Proving the ground-state spin of a seven-site cluster with seven bonds as a hopping varies

The seven sites have one orbital each, and the seven bonds are 1–2–3–4, 2–5, 3–5, 3–6 and 3–7. The Hamiltonian is H = −t Σ hᵢⱼ + U Σ nᵢ↑nᵢ↓ + V Σ (nᵢ − 1)(nⱼ − 1), where hᵢⱼ = Σσ (c†ᵢσ cⱼσ + h.c.) hops along a bond. Here t = −1, U = 8 and V = 1.5 on the bonds, so energies are in units of |t|.

Let H(λ) be this Hamiltonian with the hopping on 3–5 multiplied by λ. E(S) is the finite model's lowest energy with eight electrons and total spin S. Which spin is lowest at each point of 0.2 ≤ λ ≤ 2.4?

Lower bounds are rounded down, intervals where the spin is proved are rounded inwards, and those that contain a crossing outwards. Percentages come from the printed intervals.

Values on a grid prove nothing in between, but each E is a minimum of functions linear in λ, and so is concave. It therefore lies above the chord through any two lower bounds, between their points, and below the straight line ⟨H(λ)⟩ of any one trial state, whose slope is that state's hopping energy on the scaled bonds per unit λ. The lower bounds below come from verified Cholesky factorizations (the numbers of multiplets are 490 for S = 0 and 588 for S = 1; 2.1 s in all), and the lines from the lowest state at each point, rounded upwards.

λ | E(0) ≥ | line above E(0) | E(1) ≥ | line above E(1) | other spins ≥
0.2 | 4.5239 | 4.632 − 0.5402λ | 4.4766 | 4.559 − 0.4115λ | 4.5717
0.5 | 4.3317 | 4.694 − 0.7243λ | 4.3199 | 4.6315 − 0.623λ | 4.4131
0.6 | 4.2569 | 4.7197 − 0.7712λ | 4.2546 | 4.6637 − 0.6815λ | 4.3462
0.7 | 4.1776 | 4.7479 − 0.8145λ | 4.1838 | 4.6985 − 0.7351λ | 4.2731
1 | 3.9156 | 4.8439 − 0.9281λ | 3.9418 | 4.8143 − 0.8723λ | 4.0225
1.5 | 3.4123 | 5.0303 − 1.0786λ | 3.4226 | 5.1166 − 1.1292λ | 3.5241
1.7 | 3.1914 | 5.1113 − 1.1293λ | 3.1923 | 5.1874 − 1.1735λ | 3.3028
1.8 | 3.0773 | 5.1531 − 1.1531λ | 3.0739 | 5.2235 − 1.1942λ | 3.1882
2 | 2.8420 | 5.2389 − 1.1983λ | 2.8311 | 5.2979 − 1.2333λ | 2.9516
2.4 | 2.3459 | 5.42 − 1.2808λ | 2.3231 | 5.4558 − 1.3052λ | 2.4518

The lines above E(1) from λ = 2 and 2.4 meet at λ ≈ 2.19611, at a height of 2.5894. The nearest rival chord, under E(0), is at 2.5988 there and clears both ends too, so S = 1 on that whole interval. Between λ = 0.6 and 0.7, the chord under E(0) minus the line 4.6637 − 0.6815λ above E(1) goes from 0.0021 to −0.00905, which gives S = 1 from 0.6 up to 0.618. Between λ = 1.5 and 1, the chord under E(1) minus the line 5.0303 − 1.0786λ above E(0) goes from 0.0102 to −0.0099, which gives S = 0 from 1.5 down to 1.247. The points were chosen one at a time, each near the middle of a long stretch that was still open. Using every interval's chords and the lines from its two ends, they decide this much:

point added | proved | share of the range left open
0.2 and 2.4 | S = 1 on (0.2, 0.28) and (2.33, 2.4) | 93%
1 | S = 1 on (0.2, 0.33) and (2.28, 2.4); S = 0 on (0.9, 1.11) | 79%
1.5 | S = 1 on (0.2, 0.33) and (2.22, 2.4); S = 0 on (0.9, 1.23) and (1.25, 1.57) | 56%
2 | S = 1 on (0.2, 0.33) and (1.89, 2.4); S = 0 on (0.9, 1.23) and (1.25, 1.59) | 40%
0.5 | S = 1 on (0.2, 0.55) and (1.89, 2.4); S = 0 on (0.85, 1.23) and (1.25, 1.59) | 28%
0.7 | S = 1 on (0.2, 0.57) and (1.89, 2.4); S = 0 on (0.66, 1.23) and (1.25, 1.59) | 19%
1.8 | S = 1 on (0.2, 0.57) and (1.76, 2.4); S = 0 on (0.66, 1.23) and (1.25, 1.62) | 11%
1.7 | S = 1 on (0.2, 0.579) and (1.733, 2.4); S = 0 on (0.655, 1.235) and (1.247, 1.714) | 4.9%
0.6 | S = 1 on (0.2, 0.618) and (1.733, 2.4); S = 0 on (0.638, 1.235) and (1.247, 1.714) | 2.3%

The triplet and the singlet cross somewhere in 0.618 ≤ λ ≤ 0.638. At λ = 0.6 their lines' slopes are −0.6815 and −0.7712, so raising λ favours the singlet. The singlet and the triplet cross somewhere in 1.714 ≤ λ ≤ 1.733. At λ = 1.7 their lines' slopes are −1.1293 and −1.1735, so raising λ favours the triplet.